Order of two Bloch levels at Γ in a simple cubic lattice with space group Pn3̄

A particle in the infinite continuum has H = −∇² + V, with

V = −4 C₁ + 1.5 C₂
C₁ = cos x cos y cos z
C₂ = sin 3x sin y cos 2z + cyclic

Lengths are in units of a/2π and energies of (2πħ/a)²/2m, for a cube of side a. Reciprocal vectors G = (h, j, l) have integer entries, and |G|² = h² + j² + l².

At Bloch vector k = (0, 0, 0), sector A is even under (x, y, z) → (x + π, y + π, −z), and odd under (−x, y + π, z + π) and (x + π, −y, z + π). Sector B is odd under (−x, y + π, z + π) and (−y, −z, −x). Bound their lowest levels, E_A and E_B, and Δ = E_B − E_A. “+ cyclic” adds the two images, under x → y → z → x, of all the terms before it in its sum.

Bounds are rounded outwards (lower ones down, upper ones up), and each term in a sum's upper bound is rounded up. Percentages, and bounds on Δ for this V, come from the printed numbers.

Term by term V ≥ −(4×1 + 1.5×3) = −8.5, and subdividing the cell proves V ≥ v = −4.02.

Sector A has symmetrized waves of kinetic energy 1, 2, 3, …, of which eight are needed.

function | kinetic energy t | mean square
f₁ = cos z | 1 | 1/2
f₂ = cos x cos y | 2 | 1/4
f₃ = cos x cos y cos 2z | 6 | 1/8
f₄ = sin x cos 2y sin 2z | 9 | 1/8
f₅ = sin 3x sin y cos z | 11 | 1/8
f₆ = cos 2x sin 3y sin 2z | 17 | 1/8
f₇ = sin 3x sin y cos 3z | 19 | 1/8
f₈ = sin x cos 2y sin 4z | 21 | 1/8

C₁f₁ = (1/2) f₂ + (1/2) f₃
C₂f₁ = (1/2) f₄ + (1/2) f₅ + (1/2) f₆ + (1/2) f₇ + (1/2) f₈
Vf₁ = −2 f₂ − 2 f₃ + 0.75 f₄ + 0.75 f₅ + 0.75 f₆ + 0.75 f₇ + 0.75 f₈

So f₁ has energy θ = 1, and squared couplings (after normalization) w₂ = 2²/2 = 2, w₃ = 2²/4 = 1, w₄ = 0.75²/4 = 0.140625, w₅ = 0.75²/4 = 0.140625, w₆ = 0.75²/4 = 0.140625, w₇ = 0.75²/4 = 0.140625 and w₈ = 0.75²/4 = 0.140625. Orthogonal to f₁, H ≥ t + v ≥ 2 − 4.02 = −2.02. By the Schur complement, any E below −2.02 with Σ w/(t + v − E) ≤ θ − E is a lower bound. At E = −2.62 the sum is 2/0.6 + 1/4.6 + 0.140625/7.6 + 0.140625/9.6 + 0.140625/15.6 + 0.140625/17.6 + 0.140625/19.6 ≤ 3.334 + 0.218 + 0.019 + 0.015 + 0.010 + 0.008 + 0.008 = 3.612, and θ − E = 3.62, so E_A ≥ −2.62. Temple's inequality gives nothing from f₁, since −2.02, the bound on the sector's second level, doesn't exceed θ. V averages 0 in f₂, so f₁ + u f₂ has energy (1 − 2 u + u²)/(1 + 0.5 u²), and u = 1 gives E_A ≤ 0.00.

Sector B starts at t = 1, 3, 5, …, of which eight are needed.

function | t | mean square
g₁ = sin x + sin y + sin z | 1 | 3/2
g₂ = sin 2x cos y cos z + cyclic | 6 | 3/8
g₃ = cos 2x cos 2y sin z + cyclic | 9 | 3/8
g₄ = sin 3x sin y sin z + cyclic | 11 | 3/8
g₅ = sin(3x + 2z) + sin(3x − 2z) + cyclic | 13 | 3
g₆ = sin 3x cos 2y cos 2z + cyclic | 17 | 3/8
g₇ = sin 3x sin 3y sin z + cyclic | 19 | 3/8
g₈ = cos 4x sin y cos 2z + cyclic | 21 | 3/8

C₁g₁ = (1/2) g₂
C₂g₁ = (1/2) g₃ − (1/2) g₄ + (1/4) g₅ − (1/2) g₆ + (1/2) g₇ − (1/2) g₈
Vg₁ = −2 g₂ + 0.75 g₃ − 0.75 g₄ + 0.375 g₅ − 0.75 g₆ + 0.75 g₇ − 0.75 g₈

Here θ = 1, and w₂ = 2²/4 = 1, w₃ = 0.75²/4 = 0.140625, w₄ = 0.75²/4 = 0.140625, w₅ = 0.375²×2 = 0.28125, w₆ = 0.75²/4 = 0.140625, w₇ = 0.75²/4 = 0.140625 and w₈ = 0.75²/4 = 0.140625. E must stay below 3 − 4.02 = −1.02. At E = −1.03 the sum is 1/3.01 + 0.140625/6.01 + 0.140625/8.01 + 0.28125/10.01 + 0.140625/14.01 + 0.140625/16.01 + 0.140625/18.01 ≤ 0.333 + 0.024 + 0.018 + 0.029 + 0.011 + 0.009 + 0.008 = 0.432, and θ − E = 2.03, so E_B ≥ −1.03. Temple fails, as −1.02 ≤ θ. V averages 0.375 in g₂, so g₁ + u g₂ has energy (1 − u + 1.59375 u²)/(1 + 0.25 u²), and u = 0.36 gives E_B ≤ 0.82.

So far −1.03 ≤ Δ ≤ 3.44, which leaves the order open. Now let P project on a sector's n functions of least kinetic energy, listed above or not. Ritz's upper bound ignores the rest. Schur's lower bound keeps the couplings to them, but lowers V to −4.02 among them. Aronszajn's lowers W = V + 4.02 ≥ 0 to WP(PWP)⁻¹PW, and also bounds the second level, which Temple's inequality needs.

sector | n | Ritz (upper) | Schur | Aronszajn | Temple | (upper − best lower)/splitting | time
A | 1 | 1.00 | −2.62 | −2.16 | no bound | 283% | 3 ms
A | 3 | 0.01 | −0.78 | −0.60 | −2.45 | 55% | 4 ms
A | 7 | −0.14 | −0.61 | −0.51 | −1.01 | 33% | 6 ms
A | 17 | −0.331 | −0.376 | −0.374 | −0.532 | 3.8% | 8 ms
A | 38 | −0.353 | −0.369 | −0.369 | −0.450 | 1.4% | 16 ms
A | 86 | −0.36566 | −0.36606 | −0.36606 | −0.37019 | 0.036% | 43 ms
A | 192 | −0.3660162 | −0.3660213 | −0.3660213 | −0.3661197 | 0.00046% | 0.1 s
B | 1 | 1.00 | −1.03 | −1.03 | no bound | 182% | 4 ms
B | 4 | 1.00 | 0.24 | 0.38 | −0.28 | 55% | 4 ms
B | 9 | 0.790 | 0.737 | 0.738 | 0.483 | 4.7% | 5 ms
B | 20 | 0.75231 | 0.75138 | 0.75140 | 0.74107 | 0.081% | 6 ms
B | 46 | 0.751563 | 0.751513 | 0.751513 | 0.750571 | 0.0045% | 10 ms
B | 102 | 0.75151884 | 0.75151860 | 0.75151860 | 0.75151111 | 2.1×10⁻⁵% | 26 ms

Hence 1.11753480 ≤ Δ ≤ 1.11754014, and A is lower. Among all the levels at this k (uncertified), E_A is shared by bands 2 to 4 and E_B is band 7.

First-order perturbation theory gives Δ = 0, missing the splitting. Second order gives 1 − 2/1 − 1/5 − 0.140625/8 − 0.140625/10 − 0.140625/16 − 0.140625/18 − 0.140625/20 ≈ −1.255 for A, which is provably too low, by about 80% of |Δ|. For B it gives 1 − 1/5 − 0.140625/8 − 0.140625/10 − 0.28125/12 − 0.140625/16 − 0.140625/18 − 0.140625/20 ≈ 0.721, which is provably too low, by about 2.7% of |Δ|.

By Hellmann–Feynman, ⟨C⟩ is a level's slope in that term's amplitude. Every term has mean 0 in f₁ and g₁. The means in the converged states are uncertified, and the last column is proved.

term | mean in state A | in state B | Δ without the term
C₁ | 0.50 | 0.09 | [−0.0198, −0.0197]
C₂ | −0.05 | −0.07 | [1.11, 1.12]

Removing C₁ reverses the order.